Gap of an XYZ ferromagnet at its factorizing field on the anisotropic honeycomb lattice

Spins ½ sit on the anisotropic honeycomb lattice (each site has 2 zigzag bonds and 1 vertical bond). H sums a term h over the bonds: P + (3/2)Q on zigzag bonds and 2P + 3Q on vertical bonds, where P projects on |↑↑⟩ − 2|↓↓⟩ and Q on the singlet. Bound the least nonzero level Δ in the limit of large tori.

All bounds are rounded outwards (lower ones down, upper ones up). The percentage width comes from the printed bounds.

In Pauli matrices, h = 5/8 − (23/40)XX′ − (7/40)YY′ − (1/8)ZZ′ − (3/20)(Z + Z′) on zigzag bonds and h = 5/4 − (23/20)XX′ − (7/20)YY′ − (1/4)ZZ′ − (3/10)(Z + Z′) on vertical bonds. The two uniform products of |↑⟩ ± (√2/2)|↓⟩ have zero energy, and overlap by 1/3 per site.

Upper bounds. Call one ground state's spin 0 and the orthogonal spin 1. Then h on zigzag bonds gives 01 the energy 23/20 and 11 the energy 1/5, with amplitude −7/20 for 01 ↔ 10 and −√2/5 for 01 ↔ 11; h on vertical bonds gives 01 the energy 23/10 and 11 the energy 2/5, with amplitude −7/10 for 01 ↔ 10 and −2√2/5 for 01 ↔ 11. Waves of a few flips become orthogonal to both ground states on large tori. One flip spread evenly over all sites costs 2 × 4/5 + 1 × 8/5 = 16/5. The normalized uniform waves of one flip, two on zigzag bonds and two on vertical bonds have the matrix [[16/5,−2√2/5,−4/5], [−2√2/5,71/10,0], [−4/5,0,5]], whose lowest level gives Δ ≤ 2.84. Bloch waves of all configurations within 1, 2, 3 moves of one flip (5, 17, 66 per cell, 0.05 s) give 2.84, 2.78, 2.77, and 81.2% of the best one's weight is on single flips. Allowing up to 5 moves gains nothing in the first 3 digits.

Lower bounds come from H² ≥ γH. In H², products of disjoint bonds are ≥ 0, and adjacent ones obey {h,h′} ≥ −c(h + h′), with c set by the worse parity sector of three spins:
vertical then zigzag, on ↓↑↑, ↑↓↑, ↑↑↓, ↓↓↓: h + h′ = [[34,−30,0,−8], [−30,45,−15,0], [0,−15,23,−16], [−8,0,−16,48]]/20, {h,h′} = [[120,−285,289,−248], [−285,450,−285,240], [289,−285,120,−248], [−248,240,−248,512]]/200, c = 0.6301 ≤ 0.631
zigzag then zigzag, on ↓↑↑, ↑↓↑, ↑↑↓, ↓↓↓: h + h′ = [[19,−15,0,−8], [−15,30,−15,0], [0,−15,19,−8], [−8,0,−8,32]]/20, {h,h′} = [[120,−285,289,−248], [−285,450,−285,240], [289,−285,120,−248], [−248,240,−248,512]]/400, c = 169/380
Also h ≤ h² ≤ (3/2)h on zigzag bonds and 2h ≤ h² ≤ 3h on vertical bonds. So the weakest bonds, the zigzag ones, are left with γ = 1 − 2 × 169/380 − 2 × 0.631 ≈ −1.2, which proves nothing.

Knabe's argument squares the star of bonds at each site, which counts each adjacent pair once and each h² twice. The star of 3 has gap ≥ 0.914. Then the weakest bonds, the vertical ones, are left with γ = 0.914 + 0.914 − 3 ≈ −1.2, which proves nothing.
The hexagons of bonds have gap ≥ 1.289. Square each instead, correct the count of h², and pay c for the adjacent pairs left over. Then the weakest bonds, the vertical ones, are left with γ = 2 × 1.289 − 3 ≈ −0.42, which proves nothing.

A semidefinite program instead splits H² − γH, sharing out its nearby products and each P and Q among clusters so that every cluster's operator is ≥ 0:
clusters added | shapes so far | unknown weights | Δ ≥ | seconds
three connected sites | 2 | 6 | fails (≈ −0.47) | 0.02
a site with its neighbours and all their mutual bonds | 3 | 12 | 0.548 | 0.04
loops of 6 sites | 4 | 22 | 1.33 | 0.08
all connected sets of 4 | 9 | 55 | 1.35 | 0.1
all connected sets of 5 | 19 | 183 | 1.45 | 0.3
Without the products of disjoint bonds, the last row would give 0.577.

So 1.45 ≤ Δ ≤ 2.77, a width of 48% of the upper bound.